Building a superpotential for a Coulomb-plus-square-root potential for bottomonium, one function at a time

In the continuum in three dimensions, H = −0.2∇² + V(r), in GeV and GeV⁻¹, for two quarks of mass 5, with V(r) = −0.2/r + 0.7√r. Bound the lowest level E with ℓ = 2 and with ℓ = 4 by factorizing H. Errors are relative to the kinetic energy.

Bounds are rounded outwards (lower ones down, upper ones up). Errors come from the printed numbers, unless stated otherwise.

For ℓ = 2 and any φ(r), let A = d/dr − 3/r + φ. On reduced radial functions H = 0.2A†A + L, where L = V + 0.2(φ′ + 6φ/r − φ²), so E ≥ inf L (Barta), as A†A ≥ 0. If the solution of Au = 0 has a finite norm and energy, it gives the upper bound ⟨L⟩. Maximizing inf L is a convex problem. Of 28 candidate terms, each step adds the one that does best and can be rounded and proved in interval arithmetic, with near ties going to the shorter formula. A few of the others, picked by rank, are compared with it, using unrounded and uncertified optima. The tables give each step's bounds, L at a few radii, and the time to round and prove the lower bound. Errors are measured from the middle of the node count's interval.

1. Alone, a constant leaves an error of 17%. Using 1/(10 + r) instead would make it 1.4 times as large, and using e^(−0.1r) instead would make it 1.5 times as large. With φ = 1.3, L = 1.36/r − 0.338 + 0.7√r ≥ 1.312, tightest at r ≈ 2.5. Here u = r³ exp(−1.3r).
2. Adding 1/(5 + r) removes 99% of the error. That gain would be 99% as large with r e^(−0.1r), 96% with r/(100 + r²) and under 1% with 1/r. With φ = 3.17 − 14.524/(5 + r), L = 3.604/r − 2.00978 + 0.7√r − 17.4288/(r(5 + r)) + 18.416432/(5 + r) − 39.2845152/(5 + r)² ≥ 1.36601, tightest at r ≈ 1.3 and 2.9. Here u = r³ (5 + r)^(14.524) exp(−3.17r).
3. Adding r e^(−0.04r²) removes 71% of the error. That gain would be 91% as large with r/(25 + r²), 53% with r/√(100 + r²) and 1.2% with r^(1/4). With φ = 3.31 − 15.19/(5 + r) − 0.02523r e^(−0.04r²), L = 3.772/r − 2.19122 + 0.7√r − 0.035322e^(−0.04r²) + 0.03340452r e^(−0.04r²) + 0.00040368r²e^(−0.04r²) − 18.228/(r(5 + r)) + 20.11156/(5 + r) − 0.00012731058r²e^(−0.08r²) − 0.15329748r e^(−0.04r²)/(5 + r) − 43.10922/(5 + r)² ≥ 1.36652, tightest at r ≈ 1.8 and 3.5.
4. Adding e^(−2r) removes 93% of the error. That gain would be 90% as large with 1/(0.5 + r). With φ = 3.324 − 15.2425/(5 + r) − 0.028905r e^(−0.04r²) − 0.0813e^(−2r), φ′ = 15.2425/(5 + r)² + 0.0011562(2r² − 25)e^(−0.04r²) + 0.1626e^(−2r) and L ≥ 1.366717, tightest at r ≈ 1.3, 2.6 and 4.1.
5. Adding r e^(−0.25r²) removes 36% of the error. That gain would be 79% as large with r e^(−2r). With φ = 3.3224 − 15.22/(5 + r) − 0.029327r e^(−0.04r²) − 0.0906e^(−2r) − 0.00104r e^(−0.25r²), φ′ = 15.22/(5 + r)² + 0.00117308(2r² − 25)e^(−0.04r²) + 0.1812e^(−2r) + 0.00052(r² − 2)e^(−0.25r²) and L ≥ 1.3667225, tightest at r ≈ 1.1, 2.2 and 3.7.

A validated node count gives 1.366732137 < E < 1.366732138, with a kinetic energy near 0.324.
step | lower | error | upper | error | L(0.9) | L(1.8) | L(2.6) | L(3.5) | L(5) | time
1 | 1.312 | 17% | 1.380 | 4.1% | 1.837 | 1.357 | 1.314 | 1.360 | 1.499 | 9 ms
2 | 1.36601 | 0.22% | 1.3667420 | 0.0030% | 1.36937 | 1.36639 | 1.36615 | 1.36658 | 1.37649 | 50 ms
3 | 1.36652 | 0.065% | 1.36673305 | 0.00028% | 1.37402 | 1.36653 | 1.36659 | 1.36653 | 1.36747 | 0.1 s
4 | 1.366717 | 0.0047% | 1.366732160 | 6.9×10⁻⁶% | 1.366908 | 1.366728 | 1.366718 | 1.366725 | 1.366932 | 0.2 s
5 | 1.3667225 | 0.0030% | 1.366732162 | 7.6×10⁻⁶% | 1.3667368 | 1.3667232 | 1.3667234 | 1.3667239 | 1.366986 | 0.4 s

Refitting without one term multiplies the final unrounded error by 1400 (a constant), 1000 (1/(5 + r)), 42 (r e^(−0.04r²)), 7.8 (e^(−2r)) and 1.5 (r e^(−0.25r²)). At step 4 the dual optimum (uncertified), the lowest-energy distribution that these terms can't rule out, puts probabilities 0.13, 0.68 and 0.19 at r ≈ 1.29, 2.51 and 4.12. Its ⟨r⟩ ≈ 2.66 and ⟨V⟩ ≈ 1.04 compare with the true 2.66 and 1.04.

For ℓ = 4, L = V + 0.2(φ′ + 10φ/r − φ²).

1. Alone, a constant leaves an error of 11%. Using 1/(10 + r) instead would make it 1.5 times as large, and using e^(−0.1r) instead would make it 1.7 times as large. With φ = 1.3, L = 2.4/r − 0.338 + 0.7√r ≥ 1.656, tightest at r ≈ 3.6. Here u = r⁵ exp(−1.3r).
2. Adding 1/(10 + r) removes 99% of the error. That gain would be 99% as large with e^(−0.2r). With φ = 4 − 36.703/(10 + r), L = 7.8/r − 3.2 + 0.7√r − 73.406/(r(10 + r)) + 58.7248/(10 + r) − 262.0814418/(10 + r)² ≥ 1.69653, tightest at r ≈ 3.4 and 6.0. Here u = r⁵ (10 + r)^(36.703) exp(−4r).
3. Adding e^(−r) removes 88% of the error. That gain would be 97% as large with r e^(−0.5r). With φ = 3.966 − 36.207/(10 + r) − 0.204e^(−r), L = 7.732/r − 3.1458312 + 0.7√r − 72.414/(r(10 + r)) + 57.4387848/(10 + r) − 254.9479698/(10 + r)² − 0.408e^(−r)/r + 0.3644256e^(−r) − 2.9544912e^(−r)/(10 + r) − 0.0083232e^(−2r) ≥ 1.696999, tightest at r ≈ 2.8 and 4.6.

A validated node count gives 1.697060669 < E < 1.697060671, with a kinetic energy near 0.372.
step | lower | error | upper | error | L(2) | L(3) | L(3.9) | L(4.9) | L(7) | time
1 | 1.656 | 11% | 1.710 | 3.5% | 1.852 | 1.674 | 1.660 | 1.701 | 1.857 | 9 ms
2 | 1.69653 | 0.14% | 1.6970672 | 0.0018% | 1.70509 | 1.69674 | 1.69663 | 1.69670 | 1.69700 | 50 ms
3 | 1.696999 | 0.017% | 1.69706085 | 0.000048% | 1.697200 | 1.697006 | 1.697019 | 1.697013 | 1.69894 | 0.1 s

At step 3 the dual optimum (uncertified), the lowest-energy distribution that these terms can't rule out, puts probabilities 0.33 and 0.67 at r ≈ 2.68 and 4.56. Its ⟨r⟩ ≈ 3.94 and ⟨V⟩ ≈ 1.33 compare with the true 3.94 and 1.33.

These factorizations alone put the excitation energy between 0.330266 and 0.330339.